Quenched free energy of a disordered hard-core gas with second-neighbour attraction

No two neighbouring sites of an infinite chain may both be occupied. A step adds a site, with weight u if occupied, times x if it and the site two back both are. Steps are independently of type A with (x, u) = (2, 1) or B with (x, u) = (3, 3), with probabilities 4/5 and 1/5. Bound γ = lim ⟨ln Z⟩/N = −βf per step.

Bounds are rounded outwards (lower ones down, upper ones up), and the gaps between them come from the printed numbers.

The state is the last two sites, 00, 01 or 10. From the old state (row) to the new (column), the transfer matrices are A = [1 1 0; 0 0 1; 1 2 0] and B = [1 3 0; 0 0 1; 1 9 0].

By Jensen, averaging Z itself bounds γ from above: (4/5)A + (1/5)B = [5 7 0; 0 0 5; 5 17 0]/5 has the characteristic polynomial 5λ³ − 5λ² − 17λ + 10 and top eigenvalue 2.1490, so γ ≤ 0.7651. Multiplying each type's matrix by some c > 0 only adds ⟨ln c⟩ to γ, but can improve this annealed bound (Morita). Annealing shifts the types' frequencies to 0.679 and 0.321, and c = (2, 1) counters that. It gives [9 11 0; 0 0 9; 9 25 0]/5, with eigenvalue 18/5, and subtracting (4/5) ln 2 leaves γ ≤ 0.7265. Such weights on runs of 2, 3 and 4 steps give 0.7253, 0.7245 and 0.72406. From below, ln Z is convex in the entries' logarithms, so each entry may be replaced by its geometric mean: [1 1.2457 0; 0 0 1; 1 2.7019 0] has eigenvalue 1.9900, and γ ≥ 0.6881.

End the product of matrices with the column e = (3, 2, 4), which doesn't change γ. A step M after the k steps W multiplies Z by a weighted mean of the ratios of WMe's components to We's, whatever came earlier. So the mean logarithms of the least and greatest ratio bound γ.
k = 0: Ae = (5, 4, 7): 5/3 to 2; Be = (9, 4, 21): 2 to 21/4. So (4/5) ln(5/3) + (1/5) ln 2 ≤ γ ≤ (4/5) ln 2 + (1/5) ln(21/4), or 0.547 ≤ γ ≤ 0.887.
k = 1: AAe = (9, 7, 13): 7/4 to 13/7; ABe = (13, 21, 17): 17/7 to 21/4; BAe = (17, 7, 41): 7/4 to 41/21; BBe = (21, 21, 45): 15/7 to 21/4. So (4/5) ln(7/4) + (4/25) ln(17/7) + (1/25) ln(15/7) ≤ γ ≤ (16/25) ln(13/7) + (1/5) ln(21/4) + (4/25) ln(41/21), or 0.620 ≤ γ ≤ 0.835.
k = 2: AAAe = (16, 13, 23): 23/13 to 13/7; AABe = (34, 17, 55): 17/7 to 55/13; ABAe = (24, 41, 31): 31/17 to 41/21; ABBe = (42, 45, 63): 15/7 to 63/17; BAAe = (30, 13, 72): 72/41 to 13/7; BABe = (76, 17, 202): 17/7 to 202/41; BBAe = (38, 41, 80): 16/9 to 41/21; BBBe = (84, 45, 210): 15/7 to 14/3. So 0.631 ≤ γ ≤ 0.794.
k = 3: AAAAe = (29, 23, 42): 23/13 to 42/23; AAABe = (51, 55, 68): 68/23 to 55/13; AABAe = (65, 31, 106): 31/17 to 106/55; AABBe = (87, 63, 132): 12/5 to 63/17; ABAAe = (43, 72, 56): 72/41 to 56/31; ABABe = (93, 202, 110): 110/31 to 202/41; ABBAe = (79, 80, 120): 16/9 to 40/21; ABBBe = (129, 210, 174): 58/21 to 14/3; BAAAe = (55, 23, 133): 23/13 to 133/72; BAABe = (85, 55, 187): 187/72 to 55/13; BABAe = (147, 31, 393): 31/17 to 393/202; BABBe = (177, 63, 447): 447/202 to 63/17; BBAAe = (69, 72, 147): 72/41 to 147/80; BBABe = (127, 202, 229): 229/80 to 202/41; BBBAe = (161, 80, 407): 16/9 to 407/210; BBBBe = (219, 210, 489): 163/70 to 14/3. So 0.669 ≤ γ ≤ 0.781.

Gaps are relative to the plain annealed bound's excess over the last row's midpoint, 0.0415.
k | sequences | γ ≥ | γ ≤ | gap | time
3 | 16 | 0.669 | 0.781 | 270% | <0.01 s
4 | 32 | 0.678 | 0.760 | 198% | <0.01 s
5 | 64 | 0.697 | 0.754 | 137% | <0.01 s
6 | 128 | 0.701 | 0.742 | 99% | <0.01 s
7 | 256 | 0.710 | 0.739 | 70% | <0.01 s
8 | 512 | 0.712 | 0.733 | 51% | <0.01 s
10 | 2,048 | 0.718 | 0.729 | 27% | <0.01 s
12 | 8,192 | 0.7209 | 0.7261 | 13% | 0.03 s
14 | 32,768 | 0.7222 | 0.7249 | 6.5% | 0.2 s
16 | 131,072 | 0.7229 | 0.7243 | 3.4% | 0.6 s
18 | 524,288 | 0.72332 | 0.72397 | 1.6% | 3 s

The periodic chain AABAA = [15 27 4; 6 9 5; 25 46 5] grows at 0.7147 per step, below γ. Long pure stretches, with eigenvalues 1.8019 and 3.2176, give 0.7048, below γ.